Five impenetrable particles of unequal masses

Point particles of masses 1, 1, 6, 1 and 6 keep that order in a hard box of length 1. H = −Σ(1/mᵢ)∂ᵢ², and ψ vanishes at every contact, so this is a billiard in a 5-simplex. Bound its ground energy E, in units of π².

Bounds are rounded outwards (lower ones down, upper ones up). Percentages come from the printed bounds.

Equal masses m are free fermions with E = 55/m, and adding mass lowers E, so 55/6 ≤ E ≤ 55.

Let s₀, …, s₅ be the gaps. Their product φ is positive, and its local energy Hφ/φ, whose minimum is a lower bound (Barta), is 2/(s₀s₁) + 2/(s₁s₂) + 1/(3s₂s₃) + 2/(s₃s₄) + 1/(3s₄s₅). Apply AM–GM with the weights (8, 7, 2, 8, 4)/29. The resulting monomial is least at s = (8, 15, 9, 10, 12, 4)/58, so π²E ≥ 8×29³/(4⁴·7⁷·8²⁴·9⁹·10¹⁰·12¹⁴·15¹⁵·24⁴)^(1/29), or E ≥ 19.99.

Dropping the kinetic energy of every (k + 1)-th particle turns it into a wall that may stand anywhere. A block between walls costs e/length², and by Hölder the blocks together cost at least (Σ∛e)³. Unequal blocks are triangles and tetrahedra, certified by finite elements. Their e and all cube roots are rounded down.

k | frozen particles | blocks' masses and e | cost
1 | 1, 3, 5 | (1) 1; (1) 1 | (1 + 1)³ ≥ 8.000
1 | 2, 4 | (1) 1; (6) 1/6; (6) 1/6 | (1 + 0.550 + 0.550)³ ≥ 9.261
2 | 1, 4 | (1, 6) 2.475; (6) 1/6 | (1.352 + 0.550)³ ≥ 6.880
2 | 2, 5 | (1) 1; (6, 1) 2.475 | (1 + 1.352)³ ≥ 13.01
2 | 3 | (1, 1) 5; (1, 6) 2.475 | (1.709 + 1.352)³ ≥ 28.68
3 | 1, 5 | (1, 6, 1) 9.806 | (2.140)³ ≥ 9.800
3 | 2 | (1) 1; (6, 1, 6) 4.941 | (1 + 1.703)³ ≥ 19.74
3 | 3 | (1, 1) 5; (1, 6) 2.475 | (1.709 + 1.352)³ ≥ 28.68
3 | 4 | (1, 1, 6) 8.718; (6) 1/6 | (2.058 + 0.550)³ ≥ 17.73

Each particle moves in k of its k + 1 rows, so E ≥ 8.000 + 9.261 ≥ 17.26, E ≥ (6.880 + 13.01 + 28.68)/2 ≥ 24.28 and E ≥ (9.800 + 19.74 + 28.68 + 17.73)/3 ≥ 25.31. From above, try Πsᵃ, with a power a for each gap.

gap | adjacent Σ1/m | a | Σ(1/m)/(2a − 1) | mean s
s₀ | 1 | 3/2 | 1/2 | 4/23.5 = 0.170
s₁ | 1 + 1 = 2 | 7/4 | 4/5 | 4.5/23.5 = 0.191
s₂ | 1 + 1/6 = 7/6 | 3/2 | 7/12 | 4/23.5 = 0.170
s₃ | 1/6 + 1 = 7/6 | 3/2 | 7/12 | 4/23.5 = 0.170
s₄ | 1 + 1/6 = 7/6 | 3/2 | 7/12 | 4/23.5 = 0.170
s₅ | 1/6 | 1 | 1/6 | 3/23.5 = 0.128

With Σ(2a + 1) = 23.5 and the fourth column's sum, Dirichlet's integral gives π²E ≤ 22.5×21.5×(193/60)/4. A polynomial factor improves on it:

degree | terms | E ≤ | excess over 28.68 | time
0 | 1 | 39.42 | 37% | 6 ms
1 | 6 | 37.93 | 32% | 6 ms
2 | 21 | 35.24 | 23% | 7 ms
3 | 56 | 34.43 | 20% | 10 ms

So 28.68 ≤ E ≤ 34.43, where the lower bound is the cost of freezing particle 3, since each row is a bound by itself. The last trial state has the mean gaps (0.168, 0.211, 0.177, 0.173, 0.173, 0.098).